A sum of squares for the transverse-field Ising model on an infinite chain with third-neighbour bonds

Each site has a spin ½ with Pauli matrices X, Y, Z, and a string is a product of these. H is the sum of h over all shifts of the site numbers. Enclose the ground-state energy per site, e₀, for
  (a) h = Z₁Z₂ + Z₁Z₄ − 5X₁
  (b) h = Z₁Z₂ + Z₁Z₄ − X₁
  (c) h = −Z₁Z₂ − Z₁Z₄ − 2X₁

Bounds are rounded outwards (lower ones down, upper ones up). Unless stated otherwise, percentages come from the rounded numbers as printed.

(a) Giving each term its own lowest eigenvalue, e₀ ≥ −7. The aim is to write the energy as a constant plus squares A†A, whose means cannot be negative. H is unchanged by shifts. Average the ground state over them, and write ≃ between operators that then have equal means. In A†A, two strings with real coefficients leave a cross term only if they commute, and a relative factor i reverses that. Take
  A₁ = 10 + 2Z₁Z₄ + 2Z₄Z₅ − 9X₄
    A₁² = 189 + 40Z₁Z₄ + 40Z₄Z₅ − 180X₄ + 8Z₁Z₅ ≃ 189 + 40Z₁Z₄ + 40Z₁Z₂ − 180X₁ + 8Z₁Z₅
  A₂ = 6 − 5X₅ − 2Z₁Z₅
    A₂² = 65 − 60X₅ − 24Z₁Z₅ ≃ 65 − 60X₁ − 24Z₁Z₅
Let W = 3A₁² + A₂², and compare it with the energy term by term:
operator | coefficient in W | in 120h
Z₁Z₂ | 3·40 = 120 | 120
Z₁Z₄ | 3·40 = 120 | 120
X₁ | 3·(−180) − 60 = −600 | −600
Z₁Z₅ | 3·8 − 24 = 0 | 0
1 | 3·189 + 65 = 632 | 0
So 120h ≃ W − 632. As ⟨W⟩ ≥ 0, e₀ ≥ −79/15 ≥ −5.2667.

For an upper bound, take the state (unnormalized, with Z = 1 on ↑), repeated every two sites:
  6|↑↑⟩ + 7|↑↓⟩ + 7|↓↑⟩ + 6|↓↓⟩ on sites 2 and 5, with ⟨X₂⟩ = ⟨X₅⟩ = 84/85, ⟨Z₂⟩ = ⟨Z₅⟩ = 0, ⟨Z₂Z₅⟩ = −13/85
A term's mean is the product of its parts' means in the blocks. The terms of h and of its shift by 1 give e₀ ≤ [−5·(84/85) − 13/85 − 5·(84/85)]/2 = −853/170 ≤ −5.0176.

Hence −5.2667 ≤ e₀ ≤ −5.0176, a gap of 5.0% of the trial energy's depth below the spectrum's mean (at 0). A ring of 12 sites gives −5.108 (uncertified). Of the unrounded lower bound's slack in that ring, in shares rounded to add up, the squares in turn hold 71%, 29%.

(b) Term by term, e₀ ≥ −3. Average as before. Take
  A₁ = Z₁Z₃ − Z₁Z₅
    A₁² = 2 − 2Z₃Z₅ ≃ 2 − 2Z₁Z₃
  A₂ = 3 − Z₁Z₂ + 8Z₁Z₄ − 3iZ₁Y₄ + 3Z₁Z₃
    A₂†A₂ = 92 − 6Z₁Z₂ + 48Z₁Z₄ + 18Z₁Z₃ − 16Z₂Z₄ − 6Z₂Z₃ − 48X₄ + 48Z₃Z₄ ≃ 92 + 36Z₁Z₂ + 48Z₁Z₄ + 2Z₁Z₃ − 48X₁
Let W = A₁² + A₂†A₂:
operator | in W | in 48h
Z₁Z₂ | 36 | 48
Z₁Z₄ | 48 | 48
X₁ | −48 | −48
Z₁Z₃ | −2 + 2 = 0 | 0
1 | 2 + 92 = 94 | 0
So 48h ≃ W − 94 + 12Z₁Z₂. As ⟨W⟩ ≥ 0 and no string's mean exceeds 1 in size, e₀ ≥ (−94 − 12)/48 = −53/24 ≥ −2.2084.

For an upper bound, take these blocks side by side, repeated every two sites:
  |↑⟩ + 7|↓⟩ on site 1, with ⟨X₁⟩ = 7/25, ⟨Z₁⟩ = −24/25
  7|↑⟩ + |↓⟩ on site 2, with ⟨X₂⟩ = 7/25, ⟨Z₂⟩ = 24/25
The terms of h and of its shift by 1 give e₀ ≤ [(−24/25)·(24/25) + (−24/25)·(24/25) − 7/25 + (24/25)·(−24/25) + (24/25)·(−24/25) − 7/25]/2 = −2.1232.

Hence −2.2084 ≤ e₀ ≤ −2.1232, a gap of 4.0% of the trial energy's depth below the spectrum's mean (at 0). A ring of 12 sites gives −2.126. The squares hold 3%, 78%, and the leftover terms 19%.

(c) Term by term, e₀ ≥ −4. Average as before. Take
  A₁ = 9 − 4Z₁Z₂ − 3Z₂Z₃ − 6X₂ − 3iZ₂Y₅ + iZ₄Y₅ − Z₂Z₄
    A₁†A₁ = 153 − 72Z₁Z₂ − 54Z₂Z₃ − 108X₂ − 24Z₂Z₄ + 24Z₁Z₃ + 8Z₁Z₄ + 6Z₃Z₄ + 36Y₂Y₅ ≃ 153 − 120Z₁Z₂ − 108X₁ + 8Z₁Z₄ + 36Y₁Y₄
  A₂ = 11 − 11Z₁Z₄ − 6X₄ + 6iY₁Z₄
    A₂†A₂ = 314 − 242Z₁Z₄ − 132X₄ − 132X₁ − 72Y₁Y₄ ≃ 314 − 242Z₁Z₄ − 264X₁ − 72Y₁Y₄
Let W = 2A₁†A₁ + A₂†A₂:
operator | in W | in 240h
Z₁Z₂ | 2·(−120) = −240 | −240
Z₁Z₄ | 2·8 − 242 = −226 | −240
X₁ | 2·(−108) − 264 = −480 | −480
Y₁Y₄ | 2·36 − 72 = 0 | 0
1 | 2·153 + 314 = 620 | 0
So 240h ≃ W − 620 − 14Z₁Z₄. Thus e₀ ≥ (−620 − 14)/240 = −317/120 ≥ −2.6417.

For an upper bound, take these blocks side by side, repeated every two sites:
  4|↑⟩ + |↓⟩ on site 1, with ⟨X₁⟩ = 8/17, ⟨Z₁⟩ = 15/17
  4|↑⟩ + |↓⟩ on site 2, with ⟨X₂⟩ = 8/17, ⟨Z₂⟩ = 15/17
The terms of h and of its shift by 1 give e₀ ≤ [−(15/17)·(15/17) − (15/17)·(15/17) − 2·(8/17) − (15/17)·(15/17) − (15/17)·(15/17) − 2·(8/17)]/2 = −722/289 ≤ −2.4982.

Hence −2.6417 ≤ e₀ ≤ −2.4982, a gap of 5.7% of the trial energy's depth below the spectrum's mean (at 0). A ring of 12 sites gives −2.514. The squares hold 80%, 7%, and the leftover terms 13%.